Proving the ground-state spin of a seven-site cluster with 14 bonds as the repulsion varies

The seven sites have one orbital each, and the 14 bonds are 1–2–…–7, 1–7, 2–6, 2–7, 3–5, 3–6, 4–6, 4–7 and 5–7. The Hamiltonian is H = −t Σ hᵢⱼ + U Σ nᵢ↑nᵢ↓, where hᵢⱼ = Σσ (c†ᵢσ cⱼσ + h.c.) hops along a bond. Here t = −1, so energies are in units of |t|.

E(S) is the finite model's lowest energy with six electrons and total spin S. Which spin is lowest at each point of 0.25 ≤ U ≤ 24?

Lower bounds are rounded down, intervals where the spin is proved are rounded inwards, and those that contain a crossing outwards. Percentages come from the printed intervals.

The one-electron levels are −2.185, −1.584, −1, −0.780, 0.147, 1.200 and 4.201, so six free electrons close a shell below a gap of 0.220. Values on a grid prove nothing in between, but each E is a minimum of functions linear in U, and so is concave. It therefore lies above the chord through any two lower bounds, between their points, and below the straight line ⟨H(U)⟩ of any one trial state, whose slope is that state's number of doubly occupied sites. The lower bounds below come from verified Cholesky factorizations (the numbers of multiplets are 490 for S = 0, 588 for S = 1 and 140 for S = 2; 1.6 s in all), and the lines from the lowest state at each point, rounded upwards.

U | E(0) ≥ | line above E(0) | E(1) ≥ | line above E(1) | E(2) ≥ | line above E(2) | other spins ≥
0.25 | −9.1923 | −9.5283 + 1.3446U | −9.0458 | −9.3109 + 1.0608U | −7.4053 | −7.5833 + 0.7124U | −4.2011
0.8 | −8.4942 | −9.4499 + 1.1948U | −8.4905 | −9.2572 + 0.9585U | −7.0269 | −7.5569 + 0.6628U | −4.2011
1 | −8.2606 | −9.4018 + 1.1414U | −8.3025 | −9.2238 + 0.9215U | −6.8963 | −7.5391 + 0.643U | −4.2011
2 | −7.3394 | −8.9117 + 0.7863U | −7.4717 | −8.9566 + 0.7426U | −6.3071 | −7.373 + 0.5331U | −4.2011
4 | −6.1114 | −7.9762 + 0.4663U | −6.2950 | −8.1055 + 0.4527U | −5.4692 | −6.7203 + 0.3128U | −4.2011
5.5 | −5.5300 | −7.2917 + 0.3204U | −5.7313 | −7.4292 + 0.3088U | −5.0929 | −6.1768 + 0.1971U | −4.2011
8 | −4.9172 | −6.4055 + 0.1861U | −5.1518 | −6.5215 + 0.1713U | −4.7490 | −5.4929 + 0.0931U | −4.2011
12 | −4.3906 | −5.4912 + 0.0918U | −4.6837 | −5.6256 + 0.0786U | −4.5115 | −4.9593 + 0.0374U | −4.2011
18 | −4.0269 | −4.7247 + 0.0388U | −4.3773 | −4.9669 + 0.0328U | −4.3705 | −4.6354 + 0.0148U | −4.2011
24 | −3.8602 | −4.337 + 0.0199U | −4.2338 | −4.6514 + 0.0175U | −4.3062 | −4.4931 + 0.0078U | −4.2011

The lines above E(1) from U = 12 and 18 meet at U ≈ 14.382, at a height of −4.4952. The nearest rival chord, under E(2), is at −4.4555 there and clears both ends too, so S = 1 on that whole interval. Between U = 0.8 and 1, the chord under E(1) minus the line −9.4499 + 1.1948U above E(0) goes from 0.00356 to −0.0474, which gives S = 0 from 0.8 up to 0.81. Between U = 18 and 24, the chord under E(2) minus the line −4.9669 + 0.0328U above E(1) goes from 0.0060 to −0.1265, which gives S = 1 from 18 up to 18.27. Between U = 24 and 18, the chord under E(1) minus the line −4.4931 + 0.0078U above E(2) goes from 0.0721 to −0.0246, which gives S = 2 from 24 down to 19.527. The points were chosen one at a time, each near the middle of a stretch that was still open, skipping any where the two lowest E(S) nearly tie numerically at both ends. Using every interval's chords and the lines from its two ends, they decide this much:

point added | proved | share of the range left open
0.25 and 24 | S = 0 on (0.25, 0.37); S = 2 on (23.63, 24) | 98%
12 | S = 0 on (0.25, 0.4); S = 1 on (11.12, 14.77); S = 2 on (21.58, 24) | 74%
4 | S = 0 on (0.25, 0.48); S = 1 on (3.51, 4.77) and (9.87, 14.77); S = 2 on (21.58, 24) | 63%
18 | S = 0 on (0.25, 0.48); S = 1 on (3.51, 4.77) and (9.87, 18.27); S = 2 on (18.92, 24) | 37%
8 | S = 0 on (0.25, 0.48); S = 1 on (3.51, 5.18) and (6.17, 18.27); S = 2 on (18.92, 24) | 20%
2 | S = 0 on (0.25, 0.57); S = 1 on (1.59, 5.18) and (6.17, 18.27); S = 2 on (18.92, 24) | 11%
1 | S = 0 on (0.25, 0.71); S = 1 on (0.87, 5.18) and (6.17, 18.27); S = 2 on (18.92, 24) | 7.6%
5.5 | S = 0 on (0.25, 0.71); S = 1 on (0.87, 18.27); S = 2 on (18.92, 24) | 3.4%
0.8 | S = 0 on (0.25, 0.81); S = 1 on (0.82, 18.27); S = 2 on (18.92, 24) | 2.8%

The singlet and the triplet cross somewhere in 0.81 ≤ U ≤ 0.82. At U = 0.8 their lines' slopes are 1.1948 and 0.9585, so raising U favours the triplet. The triplet and the quintet cross somewhere in 18.27 ≤ U ≤ 18.92. At U = 18 their lines' slopes are 0.0328 and 0.0148, so raising U favours the quintet.